Rydberg blockade on a 24-site patch of the honeycomb lattice, at detuning Δ = 0

24 atoms sit on a triangular grid of spacing 1 (dots are empty):
 .   .   1   2   .   .
   3   4   .   5   6
 7   .   8   9   .  10
  11  12   .  13  14
15   .  16  17   .  18
  19  20   .  21  22
 .   .  23  24   .   .
A radius of 2.3 blockades 99 pairs. No such pair may be doubly excited. In units of half the Rabi frequency, H = −Σ σˣᵢ − Δk on the allowed configurations, where k counts excited atoms and Δ = 0. Bound the lowest energy E₀.

Bounds, including those on Hψ/ψ, ⟨k⟩ and the cliques' levels, are rounded outwards (lower ones down, upper ones up). Widths come from the printed bounds.

Keeping the blockade only inside the cliques {1,2,4,5,8,9}, {3,7}, {6,10}, {11,12,15,16,19,20}, {13,14,17,18,21,22}, {23,24} enlarges the space, which can only lower the energy. Each clique is then a superatom whose drive grows as √size, with lowest level −√6 > −2.45 and −√2 > −1.415, so E₀ ≥ −3×2.45 − 3×1.415 = −11.595.

Off-diagonal elements are ≤ 0, so E₀ ≥ min Hψ/ψ for any ψ > 0 (Barta). The N(k) configurations with k excitations leave at most F(k) atoms free to be excited. Take ψ = 0.5ᵏ. Then Hψ/ψ (last column) is lowest for an excited set that leaves the most free:
k | N | such a set | its free atoms | F | −k/0.5 − 0.5F ≥
0 | 1 | {} | {1…24} | 24 | −12
1 | 24 | {1} | {6,7,10…24} | 17 | −10.5
2 | 177 | {1,6} | {7,11,12,15…24} | 13 | −10.5
3 | 480 | {1,6,7} | {16…24} | 9 | −10.5
4 | 435 | {1,6,7,18} | {16,19,20,23,24} | 5 | −10.5
5 | 96 | {1,6,7,18,19} | {24} | 1 | −10.5
6 | 2 | {1,6,7,18,19,24} | {} | 0 | −12
So this ψ gives E₀ ≥ −12.00. From above, ψ = 0.4ᵏ weights the rows by N×0.16ᵏ, mostly k = 0 (8.60%), k = 1 (33.01%), k = 2 (38.95%), k = 3 (16.90%) and k = 4 (2.45%). The unrounded weights give ⟨k⟩ ≥ 1.718, so E₀ ≤ −(2/0.4)⟨k⟩ ≤ −8.59.

Now let ψ be any function of k. Barta gives E₀ ≥ −10.55 if every ratio r(k) = ψ(k+1)/ψ(k) has F(k)r(k) ≤ 10.55 − k/r(k−1). Rounding each down:
  r(0) = 10.55/24 → 0.4395
  r(1) = (10.55 − 1/0.4395)/17 → 0.4867
  r(2) = (10.55 − 2/0.4867)/13 → 0.4954
  r(3) = (10.55 − 3/0.4954)/9 → 0.4993
  r(4) = (10.55 − 4/0.4993)/5 → 0.5077
  r(5) = (10.55 − 5/0.5077)/1 → 0.7016
and finally 10.55 − 6/0.7016 ≈ 2.0 ≥ 0. This is a tridiagonal eigenproblem with squared off-diagonals (k+1)F(k) = 24, 34, 39, 36, 25, 6. Rayleigh's upper bound replaces F(k) by its mean (k+1)N(k+1)/N(k), giving 24, 2²×177/24 ≈ 29.5, 3²×480/177 ≈ 24.4, 4²×435/480 ≈ 14.5, 5²×96/435 ≈ 5.52, 6²×2/96 ≈ 0.750.

Or each excited atom brings its own factor:
atoms | neighbours | factor | true occupation ≈
1, 2, 3, 6, 7, 10, 15, 18, 19, 22, 23, 24 | 1: {2,3,4,5,8,9} | 0.58 | 0.13
4, 5, 11, 14, 20, 21 | 4: {1,2,3,5,7,8,9,11,12} | 0.29 | 0.04
8, 9, 12, 13, 16, 17 | 8: {1…5,7,9,11,12,13,16,17} | 0.29 | 0.03
Of the 1215 configurations, none is worse than the first of these three:
  none excited, all free: −12×0.58 − 12×0.29 ≥ −10.440
  {4,14,16} excited, none free: −3/0.29 ≥ −10.345
  {4,14,20} excited, none free: −3/0.29 ≥ −10.345
So E₀ ≥ −10.440, against −12.00 with one factor.

Barta's and Rayleigh's bounds, each optimized separately, with parameters counted after symmetry and widths relative to the 8.8702 that driving provably gains:
  ψ(k), from the two tridiagonal eigenvalues (6 parameters): [−10.5436, −8.6283], 22%
  a factor per excited atom (3 parameters): [−10.3924, −8.8230], 18%
  × a function of k (8 parameters): [−9.5443, −8.8370], 8.0%
  × a factor per free atom (11 parameters): [−8.9901, −8.8683], 1.4%
  × pair factors at distance 2 in the blockade graph (20 parameters): [−8.9421, −8.8691], 0.82%
  eigenvector (all 1215 configurations): [−8.8703, −8.8702]

Elsewhere ψ(k) gives [−4.62, −4.31] at Δ = −4, [−17.09, −13.56] at Δ = 2 and [−120.31, −120.03] at Δ = 20. For large Δ the ends approach −6Δ − 6/Δ and −6Δ − 0.750/Δ.